Borromean windows of AABB and its parts, in Gaussian wells

Particles move in the three-dimensional continuum at zero total momentum, with H = Σkᵢpᵢ² + gΣxᵢⱼ v(rᵢⱼ), p = −i∇ and v(r) = −exp(−r²). Here k = ħ²/2m is 1 for A and 1 for B, and x is 0.5 for AA, 1 for AB and 0.8 for BB. Like particles are bosons. For AAB, ABB and AABB, numbered as written, bound the critical g above which H has negative spectrum. Which can be bound while none of their parts is?

Bounds are rounded outwards (lower ones down, upper ones up), which can only narrow a proved window. The table's ratios come from the printed bounds, and are also rounded outwards.

Counting nodes at zero energy shows that p² + gv first binds at g₀ ∈ [2.684, 2.6841]. So a pair binds at g₀(kᵢ + kⱼ)/x, which is in [10.736, 10.737] for AA, [5.368, 5.369] for AB and [6.710, 6.711] for BB.
If the kinetic energy T is at least Σaᵢⱼpᵢⱼ², with each pᵢⱼ conjugate to rᵢⱼ, then H ≥ 0 for g ≤ g₀ min(a/x). The naive shares (kᵢ + kⱼ)/(number of bodies − 1) drop each pair's overall motion, and Hall and Post's (kᵢ + kⱼ)(mᵢ + mⱼ)/Σm do not. Better still, take a simplex with squared edges Dᵢⱼ, put (Dⱼₗ − Dᵢₗ)/2Dᵢⱼ of each spectator's pₗ into pᵢⱼ, match T whenever pᵢ = −pⱼ and the rest vanish, and tune D until a is nearly proportional to x. Shares and their equations are exact rationals, used unrounded, and decimals of a/x are rounded down. In the other direction, a trial state has negative energy above g = ⟨T⟩/⟨−Σxv⟩.

AAB. For AA and AB, the naive a/x = (2, 1) gives 2.684, and Hall and Post's (8/3, 4/3) gives 3.578. Edges D₁₂ = 26 and D₁₃ = 21 give p₁₂ = (p₁ − p₂)/2 and p₁₃ = (p₁ − p₃)/2 − (5/42)p₂. Matching needs
a₁₂ + (338/441) a₁₃ = 2
(1/4) a₁₂ + (505/441) a₁₃ = 2
so T = (668/841) p₁₂² + (1323/841) (p₁₃² + p₂₃²). Now a/x ≥ (1.588, 1.573), and nothing binds up to 4.221. A Gaussian with ⟨r²⟩ ≈ (3.56, 2.90) has ⟨T⟩ ≤ 2.943 and ⟨Σxv⟩ ≤ −0.4786, so its energy is negative from g = 6.150.

ABB. For AB and BB, the naive a/x = (1, 5/4) gives 2.684, and Hall and Post's (4/3, 5/3) gives 3.578. Edges D₁₂ = 21 and D₂₃ = 23 give p₁₂ = (p₁ − p₂)/2 + (1/21)p₃ and p₂₃ = (p₂ − p₃)/2. Matching needs
1.2046 a₁₂ + (1/4) a₂₃ ≈ 2
0.5998 a₁₂ + a₂₃ ≈ 2
so T ≈ 1.422 (p₁₂² + p₁₃²) + 1.147 p₂₃². Now a/x ≥ (1.422, 1.433), and nothing binds up to 3.816. A Gaussian with ⟨r²⟩ ≈ (2.93, 3.19) has ⟨T⟩ ≤ 2.991 and ⟨Σxv⟩ ≤ −0.5382, so its energy is negative from g = 5.558.

AABB. For AA, AB and BB, the naive a/x = (4/3, 2/3, 5/6) gives 1.789, and Hall and Post's (2, 1, 5/4) gives 2.684. Edges D₁₂ = 70, D₁₃ = 62 and D₃₄ = 61 give p₁₂ = (p₁ − p₂)/2, p₁₃ = (p₁ − p₃)/2 − (2/31)p₂ − (1/124)p₄ and p₃₄ = (p₃ − p₄)/2. Matching needs
a₁₂ + 1.2747 a₁₃ ≈ 2
(1/4) a₁₂ + 1.4510 a₁₃ + (1/4) a₃₄ ≈ 2
0.9680 a₁₃ + a₃₄ ≈ 2
so T ≈ 0.5682 p₁₂² + 1.123 (p₁₃² + p₁₄² + p₂₃² + p₂₄²) + 0.9127 p₃₄². Now a/x ≥ (1.136, 1.123, 1.140), and nothing binds up to 3.014. A Gaussian with ⟨r²⟩ ≈ (3.34, 2.98, 2.95) has ⟨T⟩ ≤ 4.477 and ⟨Σxv⟩ ≤ −1.019, so its energy is negative from g = 4.394.

Sums of correlated Gaussians (their number and time in brackets) give upper bounds. The last column is the critical g relative to the g at which one of the cluster's pairs first binds, so it is at most 1.
cluster | critical g ≥ | ≤, small basis | ≤, large basis | ratio
AAB | 4.221 | 4.964 (8, 0.1 s) | 4.937 (32, 0.8 s) | [0.786, 0.920]
ABB | 3.816 | 4.564 (8, 0.1 s) | 4.544 (32, 0.8 s) | [0.710, 0.847]
AABB | 3.014 | 3.811 (10, 0.3 s) | 3.800 (48, 6.5 s) | [0.561, 0.708]
AAB is bound with no bound part for 4.937 < g ≤ 5.368. ABB is bound with no bound part for 4.544 < g ≤ 5.368. AABB is bound with no bound part for 3.800 < g ≤ 3.816.